Bounding an observable with 2-RDM conditions: 4 electrons in 6 orbitals of the acetaldehyde enolate with its C2–O bond stretched to 3.10 Å

The acetaldehyde enolate (C₂H₃O⁻, SMILES C=C[O-], with its heavy atoms numbered from the left), with its C2–O bond stretched from 1.26 to 3.10 Å. It lies in the xy plane. Bond lengths in Å: C1–C2 1.35. We keep 4 electrons in 6 localized RHF/6-31G orbitals, and freeze the other 20. Filled in the mean field: 1 = sp(C2), 2 = πz(C1–C2). Empty: 3 = p(O), 4 = πz*(C1–C2), 5 = outer sp(C2), 6 = outer πz(C1–C2). Outer orbitals lie beyond the valence shells.

H = Σ h_pq E_pq + ½ Σ (pq|rs)(E_pq E_rs − δ_qr E_ps), where E_pq = a_p†a_q + b_p†b_q, and a and b annihilate up and down electrons. Our bounds are for this finite model, defined by these rounded integrals, with h_pq = h_qp, (pq|rs) = (qp|rs) = (rs|pq) and all others zero. Repulsion integrals under 8 were replaced by their mean field. All energies are in millihartree.
h11 = −1334, h22 = −1215, h33 = −592, h44 = −1059, h55 = −466, h66 = −390, h13 = −225, h15 = 215, h24 = 154, h26 = 192, h35 = 140, h46 = −105
(11|11) = 551, (11|22) = 333, (11|33) = 292, (11|44) = 422, (11|55) = 514, (11|66) = 342, (22|22) = 444, (22|33) = 169, (22|44) = 445, (22|55) = 323, (22|66) = 402, (33|33) = 695, (33|44) = 193, (33|55) = 276, (33|66) = 174, (44|44) = 507, (44|55) = 408, (44|66) = 427, (55|55) = 508, (55|66) = 340, (66|66) = 392
(12|12) = 18, (13|13) = 78, (14|14) = 43, (15|15) = 105, (16|16) = 10, (24|24) = 128, (26|26) = 63, (35|35) = 35, (45|45) = 16, (46|46) = 80, (56|56) = 21
(11|13) = 99, (11|15) = −107, (11|24) = −106, (11|26) = −58, (11|35) = −63, (11|46) = 72, (22|13) = 63, (22|15) = −54, (22|24) = 31, (22|26) = −77, (22|35) = −36, (22|46) = −9, (33|13) = −123, (33|15) = −20, (33|24) = −31, (33|26) = −11, (33|35) = 71, (33|46) = 15, (44|13) = 89, (44|15) = −95, (44|24) = −35, (44|26) = −101, (44|35) = −57, (44|46) = 38, (55|13) = 90, (55|15) = −104, (55|24) = −100, (55|26) = −57, (55|35) = −64, (55|46) = 74, (66|13) = 65, (66|15) = −62, (66|26) = −72, (66|35) = −40, (66|46) = 9
(12|14) = −27, (12|34) = −8, (12|45) = 8, (12|56) = 17, (13|15) = −44, (13|24) = −29, (13|26) = −20, (13|35) = −47, (13|46) = 25, (14|16) = 10, (14|34) = 13, (14|45) = −13, (14|56) = −26, (15|24) = 40, (15|26) = 36, (15|35) = 39, (15|46) = −49, (16|25) = 8, (16|45) = −12, (24|26) = −10, (24|35) = 22, (24|46) = −82, (25|45) = −9, (26|35) = 17, (34|56) = −8, (35|46) = −23

We want two-sided bounds on A = n3 + n4 + n5 + n6, the number of electrons excited into p(O), πz*(C1–C2), outer sp(C2) and outer πz(C1–C2), in the lowest singlet. Which conditions matter for it? The variational 2-RDM (two-electron reduced density matrix) lower bound, or bootstrap, is a semidefinite program. Its unknowns are the one- and two-body moments (expectation values), and it minimizes ⟨H⟩ under conditions that the true state meets. The moments that it finds, the minimizer, need not be those of any state. They can be taken real, and averaged over spin rotations and the changes of orbitals' signs that leave H unchanged. We start with the sum rules ⟨N⟩ = 4, ⟨E_pq N⟩ = 4⟨E_pq⟩ and ⟨S²⟩ = 0, and with ⟨O†O⟩ ≥ 0 for every O that removes two electrons (the P condition), adds two (Q) or moves one (G). To bound A, we minimize ⟨A⟩ or ⟨−A⟩ instead, with the ceiling ⟨H⟩ ≤ −2871.72, which is just above the energy of the trial state. At each step we try further conditions, going on to larger ones, up to a limit, if none gains much. We shortlist them by their results, and from that list keep the cheapest that narrows the range at least two thirds as much as the best. Tables also give the gain in the energy bound.

For orbital 1, say, α1 = a1†a1, β1 = b1†b1, α1′ = 1 − α1, n1 = E11, m1 = 2 − n1, S1 is its spin, and z1, s1 and d1 project on zero, single and double occupation. A configuration lists the number of electrons in each orbital. We compare with a trial state, here the lowest singlet eigenvector, at −2871.726. Its main configurations, with their weights rounded down, are 220000 85.6%, 121000 5.0%, 200200 3.0%, 022000 2.3%, 111100 1.3%, 021010 0.63%. Numbers are computed in floating point unless they are called proved. Proved bounds are rounded outwards. Unproved energies and gains can be off by 1 in their last digit, as we round them so that they add up. Working uses the printed numbers, an expectation value given without working uses the unrounded moments, and a 0 may be a small number rounded.

The trial state has ⟨A⟩ = 0.2408. Adding λA to H, made Hermitian, would change its energy by λ⟨A⟩ − ½χλ² to second order, with χ = 2.74 per hartree. So actual states with a small extra energy g can shift ⟨A⟩ by about √(2χg). P, Q and G bound the energy by −2876.549, which is g = 4.829 below the ceiling, and that suggests a range of ±0.1627. Diagonalizing H + λA for all λ shows that actual singlet states within that g shift it by −0.1314 and +0.1920 at most.

Step 1. The range is 0.1303 to 0.4656, a width of 0.3353. We always look at the end that is further from the trial state's value. Here that is the upper end, the minimizer of ⟨−A⟩. We show a few of the moments, rounded, in units of 10⁻⁴. We mostly pick ones that differ a lot from the trial state's, or that A or a test below depends on.
moment | meaning | trial state | minimizer
d4 | πz*(C1–C2) doubly occupied | 370 | 625
m1 | holes in sp(C2) | 1445 | 3044
n3 | electrons in p(O) | 1274 | 2880
n4 | electrons in πz*(C1–C2) | 935 | 1514
n5 | electrons in outer sp(C2) | 132 | 161
S1·S3 | spin correlation of sp(C2) and p(O) | −485 | −1211
E31 | an electron from sp(C2) to p(O) | −2627 | −3473
Against the trial state, the minimizer changes the terms of H that move no electrons by +74.26. Among the others, it saves most on moving an electron from sp(C2) to p(O) (−34.05), then a pair from πz(C1–C2) to πz*(C1–C2) (−10.83).
With K = n3 + n4 + n5 + n6 electrons excited, ⟨K(K − 1)⟩/⟨K⟩ would be 1 for double excitations alone. It is 0.89 in the trial state and 1.07 in the minimizer, whose excitations come in larger bunches.

In the first two steps we search separately for broken equations ⟨[H, E_pq]⟩ = 0, and may reserve a numbered test for one of them, even if other kinds of test promise more. To find the other numbered tests, we scan thousands of simple inequalities at the minimizer, and pick a few that it breaks, favouring short ones with a large estimated gain.

(1) An eigenstate's energy doesn't change to first order when sp(C2) is rotated into p(O), so ⟨[H, E31]⟩ = 0. We write out the commutator's largest terms, with the moments as plain numbers, and add the others last.
⟨[H, E31]⟩ = ⟨329 E31 − 222 E31² + 444 S1·S3 + 111 m1n3 − 123 n3 + 247 E31n3 − 99 m1 + …⟩ = 329(−0.3473) − 222(−0.3899) + 444(−0.1211) + 111(0.4059) − 123(0.288) + 247(0.1303) − 99(0.3044) + 54.44 ≈ −15.35, which is impossible.

(2) The spin of πz*(C1–C2) can't pair fully with πz(C1–C2) and p(O) at once. They have spin j ≤ 1, and its product with a spin ½ is at least −(j + 1)/2. So S4·(S2 + S3) ≥ −s4.
⟨s4 + S2·S4 + S3·S4⟩ = 264 + (−167) + (−171) = −74, which is impossible. The trial state gives 21.8.

Erdahl's T2 condition is ⟨O†O + OO†⟩ ≥ 0 for any sum O of products of a creator followed by two annihilators. The three-body terms cancel.
(3) This tests the amplitude for moving an electron from sp(C2) to p(O) with the T2 operators u = b1†a1a3, v = b4†a3a4 and w = b4†a1a4, writing (u,v) for ⟨u†v + vu†⟩.
(u,u) = ⟨α1β1′α3 + α1′β1α3′⟩ = ⟨½ m1 − z1 + ⅔ S1·S3⟩ = ½(3044) − 689 + ⅔(−1211) ≈ 25.7
(v,v) = ⟨α3α4β4′ + α3′α4′β4⟩ = ⟨½ n4 − d4 + ⅔ S3·S4⟩ = ½(1514) − 625 + ⅔(−171) = 18
(w,w) = ⟨α1α4β4′ + α1′α4′β4⟩ = ⟨½ n4 − d4 + ⅔ S1·S4⟩ = ½(1514) − 625 + ⅔(148) ≈ 231
(u,v) = ⟨a1†b4†b1a4⟩ = ⟨−⅔ S1·S4⟩ = −⅔(148) ≈ −99
(u,w) = ⟨−a3†b4†b1a4⟩ = ⟨−⅙ E31n4 − ⅓ E41E34⟩ = −⅙(−516) − ⅓(13) ≈ 82
(v,w) = ⟨a3†a1α4 − a3†a1β4⟩ = ⟨−⅙ E31n4 − ⅓ E41E34⟩ = −⅙(−516) − ⅓(13) ≈ 82
For O = 2u + 2v − w, (O,O) = 4(25.7) + 4(18) + 231 + 8(−99) − 4(82) − 4(82) ≈ −1042, which is impossible. The trial state gives 123.

T1 is like T2, but for products of three annihilators. Braces limit O to some orbitals. Three sets in braces give the orbitals for each of O's three factors. Doublet or quartet limits O to that spin. We can ask that a few orbitals have a positive reduced density matrix, with only the electron numbers and spins that the other orbitals can complete. Its higher moments are new unknowns, shared with any other condition on those orbitals. The Brillouin conditions are ⟨[H, E_pq]⟩ = 0, which holds in any eigenstate.
A condition's cost is its number of Lagrange multipliers: one for an equation or inequality, and r(r + 1)/2 for each spin block with r rows, which makes 2034 for P, Q and G.
To search for good orbitals for a type of condition, we estimate the gains of many choices for the end that we look at, solve with up to three of the most promising, and list the best for that end. Other candidates may just take the orbitals of a numbered test. In all we solve with 15 conditions, and list 10. From a long list like this one we also drop some at random, but never the best of all for that end.
condition | cost | energy gain | least ⟨A⟩ | greatest ⟨A⟩ | width
(1) alone | 1 | 0.000 | 0.1329 | 0.4620 | 0.3291
(3) alone | 1 | 0.303 | 0.1309 | 0.4526 | 0.3217
Brillouin conditions | 15 | 0.000 | 0.1345 | 0.4598 | 0.3253
T1 on {1,2,4} | 37 | 0.354 | 0.1319 | 0.4552 | 0.3233
(2) for every choice of orbitals | 60 | 0.369 | 0.1318 | 0.4550 | 0.3232
T2 on {2,4}†{3}{1,3,5} | 65 | 0.447 | 0.1310 | 0.4395 | 0.3085
density matrix of {2,3,4} | 91 | 1.393 | 0.1423 | 0.4208 | 0.2785
T2 on {1,4}†{1,4}{3,4} | 126 | 0.539 | 0.1343 | 0.4498 | 0.3155
quartet T1 | 210 | 0.000 | 0.1303 | 0.4656 | 0.3353
density matrices of {1,2,4}, {1,3,4} and {2,3,4} | 273 | 2.020 | 0.1498 | 0.4042 | 0.2544
The Brillouin conditions close 0% of the energy gap, and 3% of the range. We keep the density matrix of {2,3,4}.

Step 2. We look at the upper end, the minimizer of ⟨−A⟩.
moment | meaning | trial state | minimizer
m1 | holes in sp(C2) | 1445 | 2737
n3 | electrons in p(O) | 1274 | 2522
n4 | electrons in πz*(C1–C2) | 935 | 1424
n5 | electrons in outer sp(C2) | 132 | 158
m2n4 | holes in πz(C1–C2) times electrons in πz*(C1–C2) | 1609 | 2425

(4) This tests the amplitude for moving an electron from πz(C1–C2) to πz*(C1–C2) with the T1 operators u = a2b2a4, v = a1b2a3 and w = b1a3a4.
(u,u) = ⟨α2β2α4 + α2′β2′α4′⟩ = ⟨½ n4 + z2 − ½ m2n4⟩ = 23
(v,v) = ⟨α1β2α3 + α1′β2′α3′⟩ = ⟨½ n3 + ¼ m1m2 − ¼ m1n3 − ¼ m2n3 − ⅓ S1·S2 + ⅓ S1·S3 − ⅓ S2·S3⟩ = 92
(w,w) = ⟨β1α3α4 + β1′α3′α4′⟩ = ⟨½ m1 − ¼ m1n3 − ¼ m1n4 + ¼ n3n4 − ⅓ S1·S3 − ⅓ S1·S4 + ⅓ S3·S4⟩ = 713
(u,v) = ⟨a2†a4†a3a1⟩ = ⟨⅙ E21E43 − ⅙ E41E23⟩ = 36
(u,w) = ⟨−a3†b1†b2a2⟩ = ⟨−½ E12E32⟩ = −25
(v,w) = ⟨a4†b1†b2a1⟩ = ⟨−⅙ E42m1 + ⅓ E41E12⟩ = 182
For O = 5u − 4v + w, (O,O) = 25(23) + 16(92) + 713 − 40(36) + 10(−25) − 8(182) = −386, which is impossible. The trial state gives 645.

(5) This tests the amplitude for moving an electron from sp(C2) to p(O) with the T2 operators u = b4†a3a4, v = b1†a1a3 and w = b3†a1a3.
(u,u) = ⟨α3α4β4′ + α3′α4′β4⟩ = ⟨½ n4 − d4 + ⅔ S3·S4⟩ = ½(1424) − 540 + ⅔(−163) ≈ 63
(v,v) = ⟨α1β1′α3 + α1′β1α3′⟩ = ⟨½ m1 − z1 + ⅔ S1·S3⟩ = ½(2737) − 593 + ⅔(−1036) ≈ 85
(w,w) = ⟨α1α3β3′ + α1′α3′β3⟩ = ⟨½ n3 − d3 + ⅔ S1·S3⟩ = ½(2522) − 462 + ⅔(−1036) ≈ 108
(u,v) = ⟨a1†b4†b1a4⟩ = ⟨−⅔ S1·S4⟩ = −⅔(78) = −52
(u,w) = ⟨a4†b3†b4a1⟩ = ⟨⅙ E31n4 + ⅓ E41E34⟩ = ⅙(−495) + ⅓(27) = −73.5
(v,w) = ⟨b3†b1α1′ − b3†b1α3⟩ = ⟨−½ E31n3 + ½ E31m1⟩ = −½(1137) + ½(1089) = −24
For O = 3u + 2v + 2w, (O,O) = 9(63) + 4(85) + 4(108) + 12(−52) + 12(−73.5) + 8(−24) = −359, which is impossible. The trial state gives 248.

T2′ extends T2 by letting each of its two squares add its own single annihilators, on any of the same orbitals, to O.
We solve with 22 conditions, and list 10.
condition | cost | energy gain | least ⟨A⟩ | greatest ⟨A⟩ | width
Brillouin conditions | 15 | 0.003 | 0.1464 | 0.4158 | 0.2694
T1 on {1,2}{2,3}{3,4} | 88 | 0.076 | 0.1427 | 0.4162 | 0.2735
density matrix of {1,2,4} | 91 | 0.391 | 0.1475 | 0.4113 | 0.2638
T1 on {1,2,3,4} | 220 | 0.281 | 0.1434 | 0.4065 | 0.2631
density matrices of {1,2,4}, {1,2,5}, {1,3,4} and {1,3,5} | 364 | 0.718 | 0.1506 | 0.4005 | 0.2499
T2 on {1,3,4} | 423 | 0.154 | 0.1439 | 0.4174 | 0.2735
T2′ on {1,2,4}†{1,3}{3,4} | 480 | 0.386 | 0.1453 | 0.4063 | 0.2610
density matrix of {1,2,3,4} | 507 | 1.167 | 0.1540 | 0.3774 | 0.2234
T2′ on {1,4}†{1,2,3}{1,2,3,4} | 819 | 0.539 | 0.1460 | 0.3988 | 0.2528
T1 on {1,2,3,4,6} | 875 | 1.043 | 0.1513 | 0.3815 | 0.2302
We keep the density matrix of {1,2,3,4}.

Step 3. We look at the upper end, the minimizer of ⟨−A⟩.
moment | meaning | trial state | minimizer
m1 | holes in sp(C2) | 1445 | 2428
n3 | electrons in p(O) | 1274 | 2232
n4 | electrons in πz*(C1–C2) | 935 | 1290
n5 | electrons in outer sp(C2) | 132 | 155
E31 | an electron from sp(C2) to p(O) | −2627 | −3286

A triangle inequality says that the probabilities of an occupation pattern on three spin orbitals and of its opposite have a nonnegative sum. The stability condition is ⟨[O†, [H, O]]⟩ ≥ 0 for every combination O of the E_pq, which keeps N and S and so can't lower the energy.
We solve with 10 conditions, and list 7.
condition | cost | energy gain | least ⟨A⟩ | greatest ⟨A⟩ | width
Brillouin conditions | 15 | 0.004 | 0.1573 | 0.3730 | 0.2157
density matrices of {1,2,5}, {1,3,5} and {1,5,6} | 273 | 0.078 | 0.1546 | 0.3739 | 0.2193
T2 on {1,3,5} | 423 | 0.019 | 0.1540 | 0.3765 | 0.2225
all triangle inequalities | 440 | 0.000 | 0.1540 | 0.3774 | 0.2234
density matrix of {1,2,4,6} | 507 | 0.817 | 0.1683 | 0.3482 | 0.1799
stability condition | 666 | 0.000 | 0.1540 | 0.3774 | 0.2234
T1 on {1,3,5}{1,3,5}{2,3,4,5,6} | 685 | 0.069 | 0.1549 | 0.3746 | 0.2197
We keep the density matrix of {1,2,4,6}.

Step 4. We look at the upper end, the minimizer of ⟨−A⟩.
moment | meaning | trial state | minimizer
d5 | outer sp(C2) doubly occupied | 20 | 25
n3 | electrons in p(O) | 1274 | 2045
n4 | electrons in πz*(C1–C2) | 935 | 1200
n5 | electrons in outer sp(C2) | 132 | 149
E31 | an electron from sp(C2) to p(O) | −2627 | −3185

(6) This tests the amplitude for moving two electrons from sp(C2) to p(O) and outer sp(C2) with the T2 operators u = b5†a1a5, v = b1†a3a5 and w = b2†a2a5.
(u,u) = ⟨α1α5β5′ + α1′α5′β5⟩ = ⟨½ n5 − d5 + ⅔ S1·S5⟩ = 36
(v,v) = ⟨β1′α3α5 + β1α3′α5′⟩ = ⟨1 − ½ m1 − ½ n3 − ½ n5 + ¼ m1n3 + ¼ m1n5 + ¼ n3n5 + ⅓ S1·S3 + ⅓ S1·S5 + ⅓ S3·S5⟩ = 8302
(w,w) = ⟨α2β2′α5 + α2′β2α5′⟩ = ⟨½ m2 − z2 + ⅔ S2·S5⟩ = 183
(u,v) = ⟨−a3†b5†b1a1⟩ = ⟨−½ E31E51⟩ = −555
(u,w) = ⟨−a2†b5†b2a1⟩ = ⟨⅙ E51m2 − ⅓ E52E21⟩ = 17
(v,w) = ⟨−a3†b2†b1a2⟩ = ⟨⅙ E31m2 − ⅓ E32E21⟩ = −35
For O = 15u + v − w, (O,O) = 225(36) + 8302 + 183 + 30(−555) − 30(17) − 2(−35) = −505, which is impossible. The trial state gives 445.

We solve with 22 conditions, and list 10.
condition | cost | energy gain | least ⟨A⟩ | greatest ⟨A⟩ | width
Brillouin conditions | 15 | 0.001 | 0.1714 | 0.3450 | 0.1736
all triangle inequalities | 440 | 0.000 | 0.1683 | 0.3482 | 0.1799
density matrix of {1,2,3,5} | 507 | 0.255 | 0.1742 | 0.3373 | 0.1631
T2′ on {1,3,5} | 606 | 0.043 | 0.1686 | 0.3459 | 0.1773
doublet T2 on {1,5}†{1,3,5}{2,4,6} | 666 | 0.065 | 0.1694 | 0.3449 | 0.1755
T2′ on {2,3,4,5,6}†{1,5}{1,2,4} | 2603 | 0.169 | 0.1724 | 0.3414 | 0.1690
all of T1 | 2695 | 0.157 | 0.1718 | 0.3410 | 0.1692
T2′ on {2,3,4,5,6}†{1,2,3}{1,2,3,4} | 4293 | 0.849 | 0.1910 | 0.3067 | 0.1157
T2 on {1,2,3,4,5,6}†{1,3,4,5}{1,3,4,5} | 5322 | 0.159 | 0.1707 | 0.3402 | 0.1695
T2′ on {1,2,3,4,5} | 10455 | 0.202 | 0.1721 | 0.3380 | 0.1659
We keep T2′ on {2,3,4,5,6}†{1,2,3}{1,2,3,4}.

For comparison, we add whole conditions to P, Q and G in place of ours.
condition | cost | energy gap | width | width with the Brillouin conditions too
all of T1 | 2695 | 1.751 | 0.1968 | 0.1900
all of T2′ | 30201 | 0.103 | 0.0491 | 0.0473

For the conditions that we kept, the Lagrange multipliers write A and −A as constants plus terms with nonnegative expectation values (sum-of-squares certificates, too long to print). Rounding them and the trial state, checking in exact arithmetic and rounding the result outwards proves 0.1909 ≤ ⟨A⟩ ≤ 0.3068.